An electron and a repulsive charge in a spherical cavity: hypervirial bounds

In effective atomic units, H = −½∇² + 1/r acts in the 3D continuum region r < 4, with ψ = 0 at r = 4. Use moments of the density to locate E, the lowest level with ℓ = 0, and its force on the wall at r = R = 4, meaning −∂E/∂R at fixed potential. Levels are counted within that sector.

Bounds, including intermediate ones, are rounded outwards (lower ones down, upper ones up), and the e at which the search starts is rounded down. Gaps come from the printed numbers.

With r = 4x and e = 32E, u = r × (radial function) obeys −u″ + Qu = eu, where Q = 8/x. Let ∫u² dx = 1 and w = u′(1)². For g(0) = 0, the commutator with g∂ + ∂g gives ⟨Dg⟩ = g(1)w, where Dg = ½g‴ + 2(e − Q)g′ − Q′g. So
  g = x: w = 2e − 8⟨1/x⟩
  g = x²: w = 4e⟨x⟩ − 24
  g = x³: w = 6e⟨x²⟩ + 3 − 40⟨x⟩
  g = x⁴: w = 8e⟨x³⟩ + 12⟨x⟩ − 56⟨x²⟩
  g = x⁵: w = 10e⟨x⁴⟩ + 30⟨x²⟩ − 72⟨x³⟩
  g = x⁶: w = 12e⟨x⁵⟩ + 60⟨x³⟩ − 88⟨x⁴⟩
  g = x⁷: w = 14e⟨x⁶⟩ + 105⟨x⁴⟩ − 104⟨x⁵⟩
  g = x⁸: w = 16e⟨x⁷⟩ + 168⟨x⁵⟩ − 120⟨x⁶⟩
If Dg > 0 inside and g(1) ≤ 0, the two sides have opposite signs, so no level has that e. Dg is linear in e, so checking two energies excludes all between. The windows below are placed knowing the levels, from local-energy bounds.

Since 1/r ≥ 0.25, and the lowest level without it is at least 0.3084, E ≥ 0.5584. The search therefore starts at e = 17.

g = −x² − 2x³ − 11x⁴ + 26x⁵ − 12x⁶ has g(1) = 0 and
  x·Dg = e(−4x² − 12x³ − 88x⁴ + 260x⁵ − 144x⁶) + 18x − 52x² + 1396x³ − 2592x⁴ + 1056x⁵.
At e = 17 that is 18x − 120x² + 1192x³ − 4088x⁴ + 5476x⁵ − 2448x⁶, which stays above 10x on 0 < x < 1, coming closest near x = 0.54.
At e = 19 that is 18x − 128x² + 1168x³ − 4264x⁴ + 5996x⁵ − 2736x⁶, which stays above 2x on 0 < x < 1, coming closest near x = 0.52.
This excludes 17 ≤ e ≤ 19.

g = −x² + 5x³ − 24x⁴ + 45x⁵ − 34x⁶ + 9x⁷ has g(1) = 0 and
  x·Dg = e(−4x² + 30x³ − 192x⁴ + 450x⁵ − 408x⁶ + 126x⁷) + 39x − 488x² + 2694x³ − 5280x⁴ + 3937x⁵ − 936x⁶.
At e = 19 that is 39x − 564x² + 3264x³ − 8928x⁴ + 12487x⁵ − 8688x⁶ + 2394x⁷, which stays above 0.81x on 0 < x < 1, coming closest near x = 0.72.
At e = 21 that is 39x − 572x² + 3324x³ − 9312x⁴ + 13387x⁵ − 9504x⁶ + 2646x⁷, which stays above 0.41x on 0 < x < 1, coming closest near x = 0.59.
This excludes 19 ≤ e ≤ 21.

g = −2x² − 2x³ − 44x⁴ + 304x⁵ − 592x⁶ + 469x⁷ − 133x⁸ has g(1) = 0 and
  x·Dg = e(−8x² − 12x³ − 352x⁴ + 3040x⁵ − 7104x⁶ + 6566x⁷ − 2128x⁸) + 42x − 448x² + 11584x³ − 57408x⁴ + 101341x⁵ − 71120x⁶ + 15960x⁷.
At e = 36 that is 42x − 736x² + 11152x³ − 70080x⁴ + 210781x⁵ − 326864x⁶ + 252336x⁷ − 76608x⁸, which stays above 3.5x on 0 < x < 1, coming closest near x = 0.42.
At e = 43 that is 42x − 792x² + 11068x³ − 72544x⁴ + 232061x⁵ − 376592x⁶ + 298298x⁷ − 91504x⁸, which stays above 3.3x on 0 < x < 1, coming closest near x = 0.32.
This excludes 36 ≤ e ≤ 43.

Local-energy bounds show that the lowest level is the only one between e = 21 and 36, with the next Δ ≈ 35.6 higher. For each degree of g, linear programs extend chains of excluded windows inwards from those two values until the steps become small, each aimed part of the way to the known level and checked exactly. On what is left, any g with g(1) = 1 puts w between the extremes of Dg.
degree | new windows | e ≥ | e ≤ | gap/Δ | w ≥ | w ≤ | seconds
4 | 0 | 21 | 36 | 0.42 | 2 | 56 | 0.06
6 | 0 | 21 | 36 | 0.42 | 8 | 55 | 0.08
8 | 12 | 24.3 | 27.5 | 0.090 | 24 | 40 | 0.3
10 | 14 | 25.6 | 27.1 | 0.042 | 31.7 | 38.6 | 0.4
12 | 21 | 26.55 | 27.00 | 0.013 | 36.2 | 38.6 | 0.7
14 | 4 | 26.57 | 27.00 | 0.012 | 36.3 | 38.6 | 0.3
16 | 4 | 26.59 | 26.99 | 0.011 | 36.4 | 38.6 | 0.4
The best of these give 0.830 ≤ E ≤ 0.844, and the force w/(2R³) = w/128 lies between 0.284 and 0.302.

The eigenfunction has e ≈ 26.98, ⟨1/x⟩ ≈ 1.936, ⟨x⟩ ≈ 0.5789 and ⟨x²⟩ ≈ 0.3622 (uncertified), so the first relation reads w ≈ 53.96 − 15.49 ≈ 38.5.